Two-electron density-matrix bounds for the dicyanamide ion (C₂N₃⁻), (12e, 12o)

The model geometry is planar C2v, with these bond lengths in Å: C1–N1, C2–N3 1.16; C1–N2, C2–N2 1.26. Angles: N1–C1–N2 180°, N2–C2–N3 180°, C2–N2–C1 141°. H is the Coulomb Hamiltonian of 12 electrons in the 12 natural orbitals of a ¹A₁ CASSCF/cc-pVDZ solution, with 11 inner orbitals (6 a₁, 1 b₁, 4 b₂) kept full. This finite model is defined by its integrals in double precision, and its lower bounds say nothing about the continuum.

Orbitals (C2v labels; main atomic weights):
1 (b₂): σ(C1–N2, C2–N2); N2 2p 55%, C 2p 25%
2 (a₁): in-plane π(C1–N2, C2–N2); N2 2p 53%, C 2p 30%
3 (a₂): π(C1–N1, C2–N3); N1/N3 2p 53%, C 2p 47%
4 (b₂): in-plane π(C1–N1, C2–N3); N1/N3 2p 54%, C 2p 46%
5 (b₁): mixed π; N1/N3 2p 71%, C 2p 19%
6 (a₁): in-plane π(C1–N1, C2–N3); N1/N3 2p 65%, C 2p 25%
7 (a₂): π*(C1–N1, C2–N3); C 2p 53%, N1/N3 2p 46%
8 (b₂): in-plane π*(C1–N1, C2–N3); C 2p 53%, N1/N3 2p 46%
9 (a₁): in-plane π*(C–N); C 2p 50%, N1/N3 2p 35%
10 (b₁): π*(C–N); C 2p 50%, N1/N3 2p 29%
11 (a₁): σ*(C1–N2, C2–N2); N2 2s 31%, C 2s 30%, C 2p 16%, non-valence 13%
12 (b₂): σ*(C1–N2, C2–N2); C 2s 41%, N2 2p 39%

The determinant Φ with occupations |222222000000⟩ lies at −239.1027 hartree. E is H's lowest singlet eigenvalue, in millihartree (mEh) from there, and −E will be called the correlation energy. How closely does each positivity condition bound E, and what does it forbid?

Energy bounds are rounded outwards (lower ones down, upper ones up). The gaps and percentages that follow come from the printed numbers, and are rounded down where marked ≥.

⟨H⟩ is linear in the one- and two-electron density matrices (the moments), so its minimum under conditions that every state obeys is a lower bound, here certified in interval arithmetic. The minimizing moments are called the optimum. With annihilators a, occupations n = a†a and their total N, ⟨B†B⟩ ≥ 0 for any linear combination B of monomials aa (D), a†a† (Q) or a†a (G). For aaa (T1) or a†aa (T2), the three-electron terms cancel in ⟨B†B + BB†⟩ ≥ 0. The moments are spin-invariant, and obey the sum rules ⟨X(N − 12)⟩ = ⟨XS_z⟩ = 0 for X = 1 or a†a. So the 12 electrons form 21 singlet and 45 triplet pairs, as do the 12 holes. The 1,446 distinct moments fill blocks of these sizes.
operators | A₁ | A₂ | B₁ | B₂
D, Q, spin 0 | 26 | 16 | 16 | 20
D, Q, spin 1 | 14 | 16 | 16 | 20
G, spin 0 | 40 | 32 | 32 | 40
G, spin 1 | 40 | 32 | 32 | 40
T1, spin 1/2 | 148 | 138 | 138 | 148
T1, spin 3/2 | 52 | 58 | 58 | 52
T2, spin 1/2 | 448 | 416 | 416 | 448
T2, spin 3/2 | 200 | 196 | 196 | 200

H couples Φ by V = 147 mEh to a function with occupations |222121011000⟩ that lies Δ = 1483 above it, so those two alone reach about Δ/2 − √(V² + Δ²/4) = −14. Full CI (57,008 ¹A₁ functions) gives a state Ψ with the leading weights |222222000000⟩ 0.888, |222121011000⟩ 0.013, |221212100100⟩ 0.011, |222211110000⟩ 0.0081, |222202200000⟩ 0.0063, |221122110000⟩ 0.0057 and occupations 1.987, 1.985, 1.955, 1.950, 1.944, 1.943, 0.062, 0.061, 0.049, 0.039, 0.015, 0.010. Ψ proves E ≤ −178.270 and is numerically exact, so a lower bound's gap to that is its own slack. Among cheaper upper bounds, CISD (193 functions) gives −162.5, CISDT (1,523 functions) gives −163.8 and CISDTQ (7,174 functions) gives −177.51.

In the ladder, Pauli caps each spin orbital at one electron. An eigenvalue is the least value of a condition's mean square over B with coefficients of norm 1, and the last column has those below −10⁻⁵ of the next two conditions, at each optimum.
conditions | E ≥ | gap | gap over −E | seconds | eigenvalues
D | −9296 | 9117.73 | 5115% | 1.3 | Q −2.8, G −19
D+Pauli | −8343 | 8164.73 | 4580% | 1.0 | Q −1.0, G −9.9
DQ | −4735 | 4556.73 | 2556% | 1.2 | G −5.0, T1 −0.50
DG | −211.3 | 33.03 | 19% | 1.8 | Q −0.040, T1 −0.040
DQG | −204.9 | 26.63 | 15% | 1.8 | T1 −0.0089, T2 −0.016
DQG+T1 | −190.99 | 12.72 | 7.1% | 5.6 | T2 −0.0066
DQG+T2 | −179.950 | 1.680 | 0.94% | 52 | T1 −0.00001
DQG+T1+T2 | −179.950 | 1.680 | 0.94% | 54 | –

D alone lets orbital 2 [in-plane π(C1–N2, C2–N2)] hold 3.10 electrons, and Pauli closes 10% of the D gap.

The D+Pauli optimum violates Q, for example on orbital 2 [in-plane π(C1–N2, C2–N2)]. For B = a†₂↑a†₂↓, B†B = (1−n₂↑)(1−n₂↓) = 1 − n₂↑ − n₂↓ + n₂↑n₂↓ has the mean 0.004 in Ψ, but −0.976 in that optimum. In all, Q closes 44% of the D+Pauli gap. Imposing this inequality alone gives E ≥ −8178, or 4.6% of the gain from Q.

The DQ optimum violates G, for example on orbitals 1 [σ(C1–N2, C2–N2)], 2 [in-plane π(C1–N2, C2–N2)], 3 [π(C1–N1, C2–N3)] and 5 [mixed π]. Take B₁ = a†₁↑a₃↑ and B₂ = a†₂↓a₅↓.
rounded mean of | Ψ | DQ
B₁†B₁ = (1−n₁↑)n₃↑ = n₃↑ − n₁↑n₃↑ | 0.006 | −0.200
B₂†B₂ = (1−n₂↓)n₅↓ = n₅↓ − n₂↓n₅↓ | 0.007 | −0.211
B₁†B₂ = a†₃↑a₁↑a†₂↓a₅↓ = −a†₂↓a†₃↑a₅↓a₁↑ | 0.000 | −1.030
The last column's −0.211 for B₂ is already impossible, and the cross term makes it worse. For B = B₁ + B₂, ⟨B†B⟩ = −0.200 − 0.211 − 2×1.030 = −2.471, against 0.013 in Ψ. In all, G closes 99.4% of the DQ gap. Imposing this 2×2 block alone gains next to nothing. All of G on these 4 orbitals gives E ≥ −4730, or 0.1% of the gain from G.

The DG optimum violates Q, for example on orbitals 1 [σ(C1–N2, C2–N2)], 5 [mixed π] and 7 [π*(C1–N1, C2–N3)]. Take B₁ = a†₇↑a†₇↓, B₂ = a†₅↑a†₅↓ and B₃ = a†₁↑a†₁↓.
rounded mean of | Ψ | DG
B₁†B₁ = (1−n₇↑)(1−n₇↓) = 1 − n₇↑ − n₇↓ + n₇↑n₇↓ | 0.9497 | 0.9513
B₂†B₂ = (1−n₅↑)(1−n₅↓) = 1 − n₅↑ − n₅↓ + n₅↑n₅↓ | 0.0101 | 0.0138
B₃†B₃ = (1−n₁↑)(1−n₁↓) = 1 − n₁↑ − n₁↓ + n₁↑n₁↓ | 0.0029 | 0.0052
B₁†B₂ = a₇↓a₇↑a†₅↑a†₅↓ = a†₅↑a†₅↓a₇↓a₇↑ | −0.0812 | −0.1065
B₁†B₃ = a₇↓a₇↑a†₁↑a†₁↓ = a†₁↑a†₁↓a₇↓a₇↑ | −0.0073 | −0.0684
B₂†B₃ = a₅↓a₅↑a†₁↑a†₁↓ = a†₁↑a†₁↓a₅↓a₅↑ | 0.0010 | −0.0004
For B = B₁ + 4B₂ + 4B₃, the last column gives ⟨B†B⟩ = 0.9513 + 16×0.0138 + 16×0.0052 − 8×0.1065 − 8×0.0684 − 32×0.0004 = −0.1567, against 0.4817 in Ψ. In all, Q closes 19% of the DG gap. Imposing this 3×3 block alone gains next to nothing. All of Q on these 3 orbitals gains next to nothing.

The DQG optimum violates T1, for example on orbitals 2 [in-plane π(C1–N2, C2–N2)], 8 [in-plane π*(C1–N1, C2–N3)] and 11 [σ*(C1–N2, C2–N2)]. For B = a₁₁↓a₈↑a₂↑ (braces are anticommutators), {B†, B} = n₂↑n₈↑n₁₁↓ + (1−n₂↑)(1−n₈↑)(1−n₁₁↓) = 1 − n₂↑ − n₈↑ − n₁₁↓ + n₂↑n₈↑ + n₂↑n₁₁↓ + n₈↑n₁₁↓ has the mean 0.003 in Ψ, but −0.003 in that optimum. In all, T1 closes 52% of the DQG gap. Imposing this inequality alone gains next to nothing. All of T1 on these 3 orbitals gains next to nothing.

The DQG optimum violates T2, for example on orbitals 1 [σ(C1–N2, C2–N2)], 2 [in-plane π(C1–N2, C2–N2)], 8 [in-plane π*(C1–N1, C2–N3)] and 11, 12 [σ*(C1–N2, C2–N2)]. Take B₁ = a†₁₂↑a₁₁↑a₈↑ and B₂ = a†₁↑a₈↑a₂↑.
rounded mean of | Ψ | DQG
{B₁†, B₁} = n₈↑n₁₁↑(1−n₁₂↑) + (1−n₈↑)(1−n₁₁↑)n₁₂↑ = n₁₂↑ + n₈↑n₁₁↑ − n₈↑n₁₂↑ − n₁₁↑n₁₂↑ | 0.0048 | 0.0064
{B₂†, B₂} = (1−n₁↑)n₂↑n₈↑ + n₁↑(1−n₂↑)(1−n₈↑) | 0.0063 | 0.0026
{B₁†, B₂} = −[n₈↑ + (1−n₈↑)]a†₁↑a†₁₁↑a₁₂↑a₂↑ = −a†₁↑a†₁₁↑a₁₂↑a₂↑ | −0.0038 | −0.0053
In the last column the cross term's size exceeds the Cauchy–Schwarz limit √(0.0064×0.0026) = 0.0041. For B = B₁ + B₂, ⟨B†B + BB†⟩ = 0.0064 + 0.0026 − 2×0.0053 = −0.0016, against 0.0035 in Ψ. In all, T2 closes 94% of the DQG gap. Imposing this 2×2 block alone gains next to nothing. All of T2 on these 5 orbitals gives E ≥ −203.3, or 6.4% of the gain from T2.

T2 closes 87% of the DQG+T1 gap. Its eigenvalue −0.0066 at that optimum belongs to B = 0.45 a†₅↑a₇↑a₃↑ + 0.28 a†₅↓a₇↑a₃↓ − 0.27 a†₁₀↓a₇↓a₇↑ + 0.22 a†₆↑a₈↑a₃↑ + 0.19 n₅↑a₁₀↑ + …

The optima's moments, here and above, are uncertified. In this selection, n with no arrow counts both spins, and S is an orbital's spin.
rounded mean of | Ψ | DQG+T1+T2 | DQG+T1 | DQG | DQ
n₁ | 1.987 | 1.987 | 1.984 | 1.981 | 1.000
n₂ | 1.985 | 1.985 | 1.982 | 1.978 | 1.000
n₃ | 1.955 | 1.953 | 1.951 | 1.949 | 1.000
n₄ | 1.950 | 1.949 | 1.946 | 1.943 | 1.000
n₅ | 1.944 | 1.942 | 1.936 | 1.935 | 1.000
n₆ | 1.943 | 1.941 | 1.936 | 1.935 | 1.000
n₇ | 0.062 | 0.065 | 0.073 | 0.073 | 1.000
n₈ | 0.061 | 0.063 | 0.069 | 0.069 | 1.000
n₉ | 0.049 | 0.050 | 0.052 | 0.055 | 1.000
n₁₀ | 0.039 | 0.040 | 0.042 | 0.044 | 1.000
n₁₁ | 0.015 | 0.016 | 0.018 | 0.022 | 1.000
n₁₂ | 0.010 | 0.010 | 0.011 | 0.016 | 1.000
a†₇↑a†₇↓a₅↓a₅↑ | −0.081 | −0.083 | −0.091 | −0.101 | −0.001
a†₈↑a†₈↓a₆↓a₆↑ | −0.069 | −0.070 | −0.067 | −0.080 | 0.036
a†₈↑a†₈↓a₄↓a₄↑ | −0.067 | −0.068 | −0.072 | −0.068 | −0.020
S₈·S₉ | −0.011 | −0.011 | −0.009 | −0.009 | 1.026
S₄·S₆ | −0.011 | −0.011 | −0.010 | −0.010 | 0.058

So −179.950 ≤ E ≤ −178.270. CISD provably holds at least 162.5/204.9 ≥ 79.3% of the correlation energy by DQG, and 162.5/179.950 ≥ 90.3% by DQG+T1+T2.